Intermediate Hamiltonians for a Coulomb potential with core polarization

In the continuum in three dimensions, H = −½∇² + V(r) in atomic units, with V(r) = −1/r − 10/(r² + 1)². Bound the lowest level E with ℓ = 2 and with ℓ = 3, by splitting off a solvable Coulomb Hamiltonian H₀ and projecting the rest on N functions. Errors, in brackets, are relative to the binding energy.

Bounds are rounded outwards (lower ones down, upper ones up), and the Sturmians' κ and Z in the safe direction. Errors come from the printed numbers.

Write H = H₀ + W with W > 0. By Cauchy–Schwarz, W ≥ Σ|i⟩(B⁻¹)ᵢⱼ⟨j| for any N functions, where Bᵢⱼ = ⟨i|1/W|j⟩. Bazley takes H₀'s lowest eigenstates, so the levels are bounded below by those of an N×N matrix, but capped at the first level of H₀ that is left out. Ritz's upper bound uses ⟨i|W|j⟩ in place of B⁻¹. Integrals and eigenvalues are enclosed in interval arithmetic, and errors are measured from the middle of a validated node count's interval. The tables give that matrix's lowest eigenvalue, the cap, and the resulting bounds.

For ℓ = 2, −0.068249 < E < −0.068248, and the next level is between −0.03735 and −0.03734. The base potential −4.6/r leaves W = 3.6/r − 10/(1 + r²)². H₀'s levels begin −529/450, −0.66125 and −0.4232, and its first two reduced radial functions are r³e^(−23r/15) and (1 − 23r/60)r³e^(−23r/20). In the first, ⟨1/W⟩ ≈ 0.828687, whose inverse 1.20673 replaces ⟨W⟩ ≈ 1.24694. For N = 2, with normalized functions, B ≈ [[0.8286874, −0.1242321], [−0.1242321, 1.351998]] and B⁻¹ ≈ [[1.22358, 0.112432], [0.112432, 0.749977]].
N | matrix's lowest | cap | lower | Ritz | lower, next level
1 | 0.03117 | −0.66125 | −0.662 (870%) | 0.072 (205%) | −0.662 (1670%)
2 | −0.04588 | −0.4232 | −0.424 (521%) | −0.0330 (52%) | −0.424 (1040%)
3 | −0.06620 | −529/1800 | −0.294 (331%) | −0.0633 (7.3%) | −0.294 (687%)
4 | −0.068982 | −529/2450 | −0.216 (216%) | −0.06739 (1.3%) | −0.216 (478%)
6 | −0.069217 | −529/4050 | −0.1307 (92%) | −0.06790 (0.51%) | −0.1307 (250%)
The cap sets the lower bound on E at N = 1, 2, 3, 4 and 6.

Bound Coulomb states are not complete, but the Sturmians Sₙ, which are r³ e^(−κr) times Laguerre polynomials orthonormal in the weight 1/r, are. With a base −Z/r, they make H₀ + ½κ² diagonal, with entries κ(n + 3) − Z for n = 0, 1, …. Projecting W on Sₙ/r then proves E ≥ −½κ² if that diagonal plus B⁻¹ is positive, and no omitted entry is negative. Any Z ≥ 4.3 keeps W positive, and Z is taken about as large as the omitted entries allow. The Ritz column uses its own κ, at which −½κ² is its result. For N = 1, κ = 1.15 and Z = 4.6 give the entries −1.15 and 0, and B⁻¹ ≈ 2.55006 lifts the first to 1.4. For N = 2, κ = 0.92 and Z = 4.6 give the entries −1.84, −0.92 and 0. Then B ≈ [[0.339739, 0.0703476], [0.0703476, 0.388318]], and the sum [[1.21815, −0.554014], [−0.554014, 1.75557]] has determinant 1.8.
N | κ | Z | lower | Sturmian Ritz | time
1 | 1.15 | 4.6 | −0.662 (870%) | −0.0605 (11%) | 0.3 s
2 | 0.92 | 4.6 | −0.424 (521%) | −0.0616 (9.7%) | 0.6 s
3 | 0.767 | 4.6 | −0.295 (332%) | −0.0623 (8.7%) | 1.1 s
4 | 0.658 | 4.6 | −0.217 (218%) | −0.0630 (7.7%) | 1.6 s
6 | 0.512 | 4.6 | −0.1311 (92%) | −0.0640 (6.2%) | 2.6 s
From below, these Sturmians don't beat the best result with six bound states.

For ℓ = 3, −0.03163645 < E < −0.03163644, and the next level is between −0.02023 and −0.02022. With the base −4.6/r, H₀'s levels begin −0.66125, −0.4232 and −529/1800, and its first two reduced radial functions are r⁴e^(−23r/20) and (1 − 23r/100)r⁴e^(−23r/25). In the first, ⟨1/W⟩ ≈ 1.150726, whose inverse 0.869017 replaces ⟨W⟩ ≈ 0.934294. For N = 2, with normalized functions, B ≈ [[1.150726, −0.2950260], [−0.2950260, 1.935034]] and B⁻¹ ≈ [[0.904368, 0.137885], [0.137885, 0.537809]].
N | matrix's lowest | cap | lower | Ritz | lower, next level
1 | 0.2078 | −0.4232 | −0.424 (1240%) | 0.274 (966%) | −0.424 (2000%)
2 | 0.02674 | −529/1800 | −0.294 (829%) | 0.0414 (231%) | −0.294 (1350%)
3 | −0.01669 | −529/2450 | −0.216 (583%) | −0.0130 (59%) | −0.216 (968%)
4 | −0.02832 | −529/3200 | −0.166 (425%) | −0.0273 (14%) | −0.166 (721%)
6 | −0.0315972 | −0.1058 | −0.1058 (234%) | −0.031576 (0.19%) | −0.1058 (423%)
The cap sets the lower bound on E at N = 1, 2, 3, 4 and 6.

With Sturmians, the entries are κ(n + 4) − Z. For N = 1, κ = 0.92 and Z = 4.6 give the entries −0.92 and 0, and B⁻¹ ≈ 3.36195 lifts the first to 2.4. For N = 2, κ = 0.767 and Z = 4.6 give the entries −1.532, −0.765 and 0.002. Then B ≈ [[0.289448, 0.0118490], [0.0118490, 0.297241]], and the sum [[1.92850, −0.137947], [−0.137947, 2.60477]] has determinant 5.0.
N | κ | Z | lower | Sturmian Ritz | time
1 | 0.92 | 4.6 | −0.424 (1240%) | −0.031615 (0.068%) | 0.2 s
2 | 0.767 | 4.6 | −0.295 (832%) | −0.031624 (0.039%) | 0.6 s
3 | 0.658 | 4.6 | −0.217 (586%) | −0.0316288 (0.024%) | 0.9 s
4 | 0.575 | 4.6 | −0.166 (425%) | −0.0316314 (0.016%) | 1.3 s
6 | 0.46 | 4.6 | −0.1058 (234%) | −0.0316336 (0.0090%) | 2.6 s
From below, these Sturmians don't beat the best result with six bound states.